Ground state of 8 particles with the Yukawa repulsion exp(−r)/r in a 2D harmonic trap

8 identical classical particles move in 2 dimensions, each with the energy U = ρ²/2 at distance ρ from the centre. Each of the 28 pairs adds v = exp(−r)/r, with r the straight-line distance. Enclose the lowest energy E₀ over all configurations.

Bounds, including the cost of any other n, are rounded outwards (lower ones down, upper ones up). Gaps come from the printed bounds.

The tangent in r² at r = 1.62 gives v ≥ 0.28218 − 0.060978r² (rounded outwards). As Σ_pairs r² ≤ 8 Σρ², each particle is left with U − 0.487824ρ² ≥ 0, and E₀ ≥ 7.90. A regular 8-gon at ρ = 1.18 has the distances 0.903, 1.669, 2.18, 2.36. Unrounded, they give v = 0.4488, 0.1129, 0.05183, 0.04001, with U = 0.6962, so E₀ ≤ 10.638.

The best of 600 numerical descents (7 mirror lines), with its particles grouped by ρ, and with distances and energies from the unrounded positions:
particles | ρ | azimuths φ (°) | nearest r | ΣU | Σv within
1 | 0 | – | 1.237 | 0 | 0
7 | 1.237 | 0 51 103 154 206 257 309 | 1.074 | 5.357565 | 3.011067
Pairs between rows add 1.641826. The total, verified and rounded up, gives E₀ ≤ 10.01046.

Let K(x, x′) = Σ_m K_m(ρ, ρ′) cos m(φ − φ′). If each K_m is a positive semidefinite form in a few functions of ρ, then Σ_ij K, with i = j included, is a sum of squares. Subtracting it and sharing the one-body terms among the pairs gives E₀ ≥ 28 min [v − 2K(x, x′) + W(x) + W(x′)] with W = [U − K(x, x)]/7. With functions adapted to the trial configuration above, a semidefinite program picks K at sampled positions, and the minimum is then bounded rigorously on small cells, and far out by the growth of U. Its dual, the relaxed optimum, is a pair distribution that no configuration need have. The table gives its (uncertified) particle count and mean ρ in zones cut midway between the rows above. Gaps are relative to 8a|v′(a)| = 5.31, with a = 1.07 the median nearest distance.
functions for m = 0, 1, … | relaxed optimum | lower bound | gap | seconds
2 1 1 | 1.01 at 0.07, 6.99 at 1.11 | 8.75 | 24% | 5.4
3 2 1 1 | 0.01 at 0.26, 7.99 at 1.08 | 9.597 | 7.8% | 5.5
4 3 2 2 1 1 1 | 1.01 at 0.1, 6.99 at 1.23 | 9.9713 | 0.74% | 6.6
6 4 3 3 3 2 2 1 1 1 | 1 at ≈0, 7 at 1.24 | 10.00980 | 0.012% | 9.3

A harmonic costs nothing on a thin ring where its own sum vanishes. On the trial's largest row, the unrounded angles give Σ_ij cos m(φ − φ′) = 0, 0, 0, 0, 0, 0, 49, 0, 0 for m = 1 to 9. Most of the best kernel's gap of 0.00066 is lost in passing from sampled positions to whole cells.

The number n of particles with ρ < 0.625 is 1 in the trial and 1 in the best kernel's relaxed optimum. Once n is fixed, pairs with two, one or no particles there can have separate minima. For n = 1 a new kernel gives 7 × 0.35667 + 21 × 0.35777711 ≥ 10.01000. One more kernel is made for n = 0 and one for n = 2 to 8 together (25 s in all), and each n takes the best bound from any kernel, the earlier ones included:
n | E, at least
0 | 10.15948
1 | 10.01000
2 | 10.08229
3 | 10.18387
4 to 8 | 10.28431
Every ground state thus has n = 1, and any other n costs at least 0.071 more. In all, 10.01000 ≤ E₀ ≤ 10.01046, a gap of 0.0087% against the tangent's 40%.